Temple's bound by hand for the lowest Pᵉ level of charges −2, −1, +5 with masses 3, 2, ∞

Particles 1, 2 and 3 have charges −2, −1, +5 and masses 3, 2, ∞, and move in continuous space. With ħ = 1,
H = p₁²/6 + p₂²/4 − 10/r₁ − 5/r₂ + 2/r₁₂,
where r₁ and r₂ are measured from particle 3.
The Pᵉ sector has L = 1 and even parity. It has no s orbitals, so its continuum starts at E∞ = −37.5, the 2p energy of the pair (1, 3). Enclose its lowest level E₁ with a single exponential, relative to the binding energy B = E∞ − E₁.

Bounds are rounded outwards (lower ones down, upper ones up). Gaps and the final percentages come from the printed numbers.

The next level. Removing the positive term 2/r₁₂ lowers the first levels to −43.75 (2p2p), −40.2777… (2p3p), −39.0625 (2p4p) and −38.5 (2p5p). On 2p2p, 2p3p and 2p4p, r₁₂ has the matrix D ≈ [0.5314, −0.1697, −0.07000; −0.1697, 1.264, −0.3719; −0.07000, −0.3719, 2.308], and by Cauchy–Schwarz 1/r₁₂ is at least the operator that is D⁻¹ on them and 0 elsewhere (Bazley's projection). Adding 2D⁻¹ to their energies gives [−39.7665, 0.5987, 0.2173; 0.5987, −38.5267, 0.3003; 0.2173, 0.3003, −38.1410], with eigenvalues −40.013, −38.578 and −37.844. 2p5p and the higher states stay put, so, rounding down, E₂ ≥ −38.58. With no level in between, (H − E₁)(H + 38.58) ≥ 0, which is Temple's E₁ ≥ ⟨H⟩ − σ²/(−38.58 − ⟨H⟩) for a state with ⟨H⟩ < −38.58 and variance σ².

An uncorrelated function. Take φ = A exp(−15r₁ − 1.4r₂), with wⱼ = xⱼ + iyⱼ, A = w₁z₂ − z₁w₂ and θᵢ the angle at particle i:
Hφ/φ = −37.99 − 3.6/r₂ + 2/r₁₂.
Here ⟨1/r₂⟩ = 0.7 and ⟨1/r₁₂⟩ ≈ 0.69414, so ⟨H⟩ ≈ −37.99000 − 2.52000 + 1.38828 = −39.12172, which rounds up to −39.1217. Also ⟨1/r₁₂²⟩ ≈ 0.63793, ⟨1/r₂²⟩ = 49/75 and ⟨1/(r₂r₁₂)⟩ ≈ 0.64014. The covariances of 1/r₂ and 1/r₁₂ are
[0.1633, 0.1542; 0.1542, 0.1561].
Weighted by the coefficients in Hφ/φ, the diagonal gives 2.116 + 0.624 and the cross terms −2.220, so σ² ≈ 0.520. Subtracting 0.520/0.5417 gives −40.082 ≤ E₁ ≤ −39.1217.

A correlated function. Take φ = A exp(−15r₁ − 1.6r₂ + 0.05r₁₂):
Hφ/φ ≈ −38.14104 − 3.4/r₂ + 23/(12r₁₂) + 0.25 cos θ₁ + 0.04 cos θ₂.
Here ⟨1/r₂⟩ ≈ 0.77525, ⟨1/r₁₂⟩ ≈ 0.76684, ⟨cos θ₁⟩ ≈ 0.10558 and ⟨cos θ₂⟩ ≈ 0.98981, so ⟨H⟩ ≈ −38.14104 − 2.63585 + 1.46978 + 0.02640 + 0.03959 = −39.24112, which rounds up to −39.2411. The covariances of 1/r₂, 1/r₁₂, cos θ₁ and cos θ₂ are
[0.20056, 0.18701, 0.024935, −0.0066125; 0.18701, 0.18929, −6.7282e-4, −0.0063077; 0.024935, −6.7282e-4, 0.19826, −8.4103e-4; −0.0066125, −0.0063077, −8.4103e-4, 5.7559e-4].
Weighted by the coefficients in Hφ/φ, the diagonal gives 2.31847 + 0.69538 + 0.01239 + 0.0000009 and the cross terms −2.47958, so σ² ≈ 0.54666. Subtracting 0.54666/0.6611 gives −40.068 ≤ E₁ ≤ −39.2411.

For scale, a separate calculation with 91 Hylleraas terms gives −39.88130 ≤ E₁ ≤ −39.88095, whose upper end gives B ≈ 2.38. These are several choices of exp(−αr₁ − βr₂ + γr₁₂), some tuned on a coarse grid:
choice | α, β, γ | E₁ ≤ | σ² | E₁ ≥ | gap/B
hydrogenic | 15, 5, 0 | −39.165 | 5.855 | −49.18 | 4.2
tuned for ⟨H⟩ at γ = 0 | 15, 3.2, 0 | −39.865 | 0.670 | −40.387 | 0.22
tuned for Temple at γ = 0 | 15, 1.4, 0 | −39.1217 | 0.520 | −40.082 | 0.40
tuned for ⟨H⟩ | 15, 3.4, 0.2 | −39.872 | 0.382 | −40.168 | 0.12
tuned for Temple | 15, 1.6, 0.05 | −39.2411 | 0.54666 | −40.068 | 0.35
exact cusps | 15, 5, 1.2 | −39.618 | 6.30 | −45.69 | 2.6

One more term, ψ = (1 + t f) A exp(−15r₁ − 1.6r₂ + 0.05r₁₂), with t chosen for the lower bound:
f | t | E₁ ≤ | σ² | E₁ ≥ | gap/B
r₂ | 0.16 | −39.141 | 0.516 | −40.061 | 0.39
The table leaves out f = r₁₂, r₁₂², r₁r₂ cos θ₃, (r₁ − r₂)², r₁r₂, r₁, r₂² and (r₁₂ − r₂), each of which removes under 3% of the lower bound's error. For f = r₂, in Lehmann's form, E₁ ≥ −38.58 + ‖(H + 38.58)ψ‖²/⟨ψ|H + 38.58|ψ⟩ ≈ −38.58 − (0.9838 + 1.975t + 1.082t²)/(0.6611 + 1.376t + 0.6028t²), which at t = 0.16 is at least −40.061.

Measured from −39.88095, that function's upper bound is 31% of B higher and its lower bound 7.6% lower, against 160% without repulsion. Bazley's small matrix itself gives E₁ ≥ −40.02, which is 5.8% lower, and so beats every Temple bound from these one- and two-term functions.